Handy–Bessis bounds for a superconducting island with Josephson energy 8 cos 2φ − 25 sin 2φ + 8 cos 3φ

A superconducting island has H = 4n² + V in units of its charging energy e²/2C, with V = 8 cos 2φ − 25 sin 2φ + 8 cos 3φ. The phase φ has period 2π, and n = −i d/dφ counts Cooper pairs, with no cut-off. V has a local minimum of −34.0 at φ ≈ 0.984; a local minimum of −19.4 at φ ≈ −2.38; a local maximum of 26.4 at φ ≈ −0.408; a local maximum of 30.7 at φ ≈ 2.35. Bound the lowest level, E₀.

Bounds, including derived ones, are rounded outwards (lower ones down, upper ones up). Widths come from the printed numbers.

The lowest state has no node, so cₜ = ∫ψ cos tφ dφ and sₜ = ∫ψ sin tφ dφ are the moments of a positive measure. For a test function h, (H − E)h = R with
  R = −4h″ + (8 cos 2φ − 25 sin 2φ + 8 cos 3φ − E)h.
At E = E₀, ∫Rψ dφ = 0. Taking h = cos tφ and sin tφ gives
  4cₜ₊₃ + 4cₜ₊₂ + [4t² − E]cₜ + 4cₜ₋₂ + 4cₜ₋₃ − 12.5sₜ₊₂ + 12.5sₜ₋₂ = 0
  12.5cₜ₊₂ − 12.5cₜ₋₂ + 4sₜ₊₃ + 4sₜ₊₂ + [4t² − E]sₜ + 4sₜ₋₂ + 4sₜ₋₃ = 0
With c₀ = 1, in terms of E, c₁, s₁, c₂, s₂ and s₃,
  c₃ = 0.125E − c₂ + 3.125s₂
  s₄ = (−25E + 200c₁ + 16Es₁ + 200c₂ − 561s₂ − 64s₃)/64
  c₄ = −0.125E − 2c₁ + 0.25Ec₁ + 3.125s₁ − 3.125s₂ + 3.125s₃
  s₅ = (200 + 50E + 200c₁ − 50Ec₁ − 561s₁ − 16Es₁ − 200c₂ + 930s₂ + 16Es₂ − 561s₃)/64
  c₅ = (−512 − 561E + 5512c₁ − 128Ec₁ − 1600s₁ + 400Es₁ + 2952c₂ + 128Ec₂ − 12425s₂ − 3200s₃)/512

Their Toeplitz matrix must be positive. Where that fails, some h has R > 0, which the integral above forbids at E₀. At E = −24,
  h = 38.8 − 20 cos φ − 33 sin φ − 10 cos 2φ + 20 sin 2φ − cos 3φ
  h″ = 20 cos φ + 33 sin φ + 40 cos 2φ − 80 sin 2φ + 9 cos 3φ
  R = 637.2 − 271.5 cos φ − 634.5 sin φ − 169.6 cos 2φ − 38 sin 2φ − 242.1 cos 3φ + 118 sin 3φ + 130 cos 4φ + 73 sin 4φ − 44 cos 5φ + 92.5 sin 5φ − 4 cos 6φ
R is positive, with minimum 2.3 at φ ≈ 0.970. As h > 0 too, the local energy E + R/h exceeds E, and E₀ > −24 (Barta).
The table has the best bounds found as more moments are used, each with an exactly checked h. Diagonalization guides the search for E. The interval's width is relative to the first excitation energy, E₁ − E₀ ≈ 7.25.

moments up to | matrix size | E₀ | width | seconds
harmonic 4 | 5 | [−32.3, 27.1] | 8.2 | 0.03
harmonic 6 | 7 | [−21.7, −1.0] | 2.9 | 0.04
harmonic 8 | 9 | [−18.0, −15.6] | 0.33 | 0.06
harmonic 10 | 11 | [−17.05, −16.77] | 0.039 | 0.09
harmonic 12 | 13 | [−16.925, −16.900] | 0.0034 | 0.1
harmonic 14 | 15 | [−16.9133, −16.9116] | 2.3×10⁻⁴ | 0.2
harmonic 16 | 17 | [−16.912477, −16.912401] | 1.0×10⁻⁵ | 0.2
harmonic 20 | 21 | [−16.91243901, −16.91243890] | 1.5×10⁻⁸ | 0.5

Perturbation theory about the free island multiplies its lowest state by 1 + h₁ + h₂ + …, with
  h₁ = (−72 cos 2φ + 225 sin 2φ − 32 cos 3φ)/144
  h₂ = (2995200 cos φ + 9360000 sin φ − 1136025 cos 4φ − 810000 sin 4φ + 119808 cos 5φ − 374400 sin 5φ + 25600 cos 6φ)/4147200
Its energy term vanishes at order 3. Its partial sums, of the terms as rounded, compare with the best bounds on E₀ as follows.

order | energy term | sum | (sum − nearer bound)/(E₁ − E₀)
0 and 1 | 0 | 0 | 2.3
2 | −6457/288 ≈ −22.42 | −22.42 | −0.76
4 | ≈ 15.42 | −7.00 | 1.4
5 | ≈ −32.10 | −39.10 | −3.1
6 | ≈ −115.46 | −154.56 | −19

Let E* be the lowest level for V = 8 cos 2φ − 12.5 sin 2φ + 8 cos 3φ. With test functions h,
  R = −4h″ + (8 cos 2φ − 12.5 sin 2φ + 8 cos 3φ − E)h
  4cₜ₊₃ + 4cₜ₊₂ + [4t² − E]cₜ + 4cₜ₋₂ + 4cₜ₋₃ − 6.25sₜ₊₂ + 6.25sₜ₋₂ = 0
  6.25cₜ₊₂ − 6.25cₜ₋₂ + 4sₜ₊₃ + 4sₜ₊₂ + [4t² − E]sₜ + 4sₜ₋₂ + 4sₜ₋₃ = 0
  c₃ = (2E − 16c₂ + 25s₂)/16
  s₄ = (−50E + 400c₁ + 64Es₁ + 400c₂ − 369s₂ − 256s₃)/256
  c₄ = (−2E − 32c₁ + 4Ec₁ + 25s₁ − 25s₂ + 25s₃)/16
At E = −14,
  h = 22.3 − 10 cos φ − 16 sin φ − 5 cos 2φ + 10 sin 2φ − cos 3φ
  h″ = 10 cos φ + 16 sin φ + 20 cos 2φ − 40 sin 2φ + 9 cos 3φ
  R = 225.7 − 144 cos φ − 207.75 sin φ − 11.6 cos 2φ + 85.25 sin 2φ − 11.6 cos 3φ − 1.5 sin 3φ + 2.5 cos 4φ + 7.25 sin 4φ − 24 cos 5φ + 46.25 sin 5φ − 4 cos 6φ
R is positive, with minimum 1.0 at φ ≈ 1.07. Also h > 0, so E* > −14.
Moments up to harmonic 20 put E* in [−8.52997547, −8.52997542], and E* − E₀ in [8.38246343, 8.38246359].